Proving the ground-state spin of a seven-site cluster with 16 bonds as a hopping varies

The seven sites have one orbital each, and the 16 bonds are 1–2–…–7, 1–3, 1–4, 1–5, 1–6, 1–7, 2–4, 2–5, 2–6, 2–7 and 3–7. The Hamiltonian is H = −t Σ hᵢⱼ + Σ εᵢnᵢ + U Σ nᵢ↑nᵢ↓, where hᵢⱼ = Σσ (c†ᵢσ cⱼσ + h.c.) hops along a bond. Here t = −1 and U = 4, so energies are in units of |t|. The site energy εᵢ is −1 on sites 1 and 2, and 0 elsewhere.

Let H(λ) be this Hamiltonian with the hopping on 3–4, 3–7, 4–5, 5–6 and 6–7 multiplied by λ. E(S) is the finite model's lowest energy with six electrons and total spin S. Which spin is lowest at each point of 0.8 ≤ λ ≤ 2.4?

Lower bounds are rounded down, intervals where the spin is proved are rounded inwards, and those that contain a crossing outwards. Percentages come from the printed intervals.

Values on a grid prove nothing in between, but each E is a minimum of functions linear in λ, and so is concave. It therefore lies above the chord through any two lower bounds, between their points, and below the straight line ⟨H(λ)⟩ of any one trial state, whose slope is that state's hopping energy on the scaled bonds per unit λ. The lower bounds below come from verified Cholesky factorizations (the numbers of multiplets are 490 for S = 0 and 588 for S = 1; 1.3 s in all), and the lines from the lowest state at each point, rounded upwards.

λ | E(0) ≥ | line above E(0) | E(1) ≥ | line above E(1) | other spins ≥
0.8 | −7.7607 | −5.8783 − 2.3528λ | −7.6962 | −5.8493 − 2.3084λ | −6.9610
1 | −8.2578 | −5.6483 − 2.6093λ | −8.1930 | −3.3999 − 4.793λ | −7.2869
1.05 | −8.3897 | −5.5907 − 2.6656λ | −8.4365 | −3.2473 − 4.942λ | −7.3836
1.2 | −9.1329 | −2.6864 − 5.3719λ | −9.2036 | −2.892 − 5.2595λ | −7.7135
1.5 | −10.7956 | −2.2661 − 5.6862λ | −10.8392 | −2.4341 − 5.6033λ | −8.5342
1.8 | −12.5332 | −1.9424 − 5.8837λ | −12.5507 | −2.1262 − 5.7913λ | −9.4985
1.98 | −13.6003 | −1.7811 − 5.9692λ | −13.6006 | −1.9773 − 5.8702λ | −10.1173
2 | −13.7197 | −1.7645 − 5.9775λ | −13.7180 | −1.9619 − 5.8779λ | −10.1874
2.4 | −16.1392 | −1.4753 − 6.1099λ | −16.0958 | −1.6902 − 6.0022λ | −11.6409

The lines above E(0) from λ = 2 and 2.4 meet at λ ≈ 2.18429, at a height of −14.8211. The nearest rival chord, under E(1), is at −14.8135 there and clears both ends too, so S = 0 on that whole interval. Between λ = 1 and 1.05, the chord under E(1) minus the line −5.6483 − 2.6093λ above E(0) goes from 0.0646 to −0.048435, which gives S = 0 from 1 up to 1.028. Between λ = 1.05 and 1, the chord under E(0) minus the line −3.2473 − 4.942λ above E(1) goes from 0.0467 to −0.0685, which gives S = 1 from 1.05 down to 1.0298. The points were chosen one at a time, each near the middle of a long stretch that was still open. Using every interval's chords and the lines from its two ends, they decide this much:

point added | proved | share of the range left open
0.8 and 2.4 | S = 0 on (0.8, 0.82) and (2.35, 2.4) | 96%
1.5 | S = 0 on (0.8, 0.83) and (2.24, 2.4); S = 1 on (1.47, 1.63) | 78%
1 | S = 0 on (0.8, 1.02) and (2.24, 2.4); S = 1 on (1.42, 1.63) | 63%
2 | S = 0 on (0.8, 1.02) and (2, 2.4); S = 1 on (1.42, 1.67) | 46%
1.2 | S = 0 on (0.8, 1.02) and (2, 2.4); S = 1 on (1.13, 1.67) | 28%
1.8 | S = 0 on (0.8, 1.02) and (1.99, 2.4); S = 1 on (1.13, 1.96) | 8.8%
1.05 | S = 0 on (0.8, 1.028) and (1.99, 2.4); S = 1 on (1.03, 1.963) | 1.8%
1.98 | S = 0 on (0.8, 1.0287) and (1.9849, 2.4); S = 1 on (1.0298, 1.9799) | 0.38%

The singlet and the triplet cross somewhere in 1.0287 ≤ λ ≤ 1.0298. At λ = 1.05 their lines' slopes are −2.6656 and −4.942, so raising λ favours the triplet. The triplet and the singlet cross somewhere in 1.9799 ≤ λ ≤ 1.9849. At λ = 1.98 their lines' slopes are −5.8702 and −5.9692, so raising λ favours the singlet.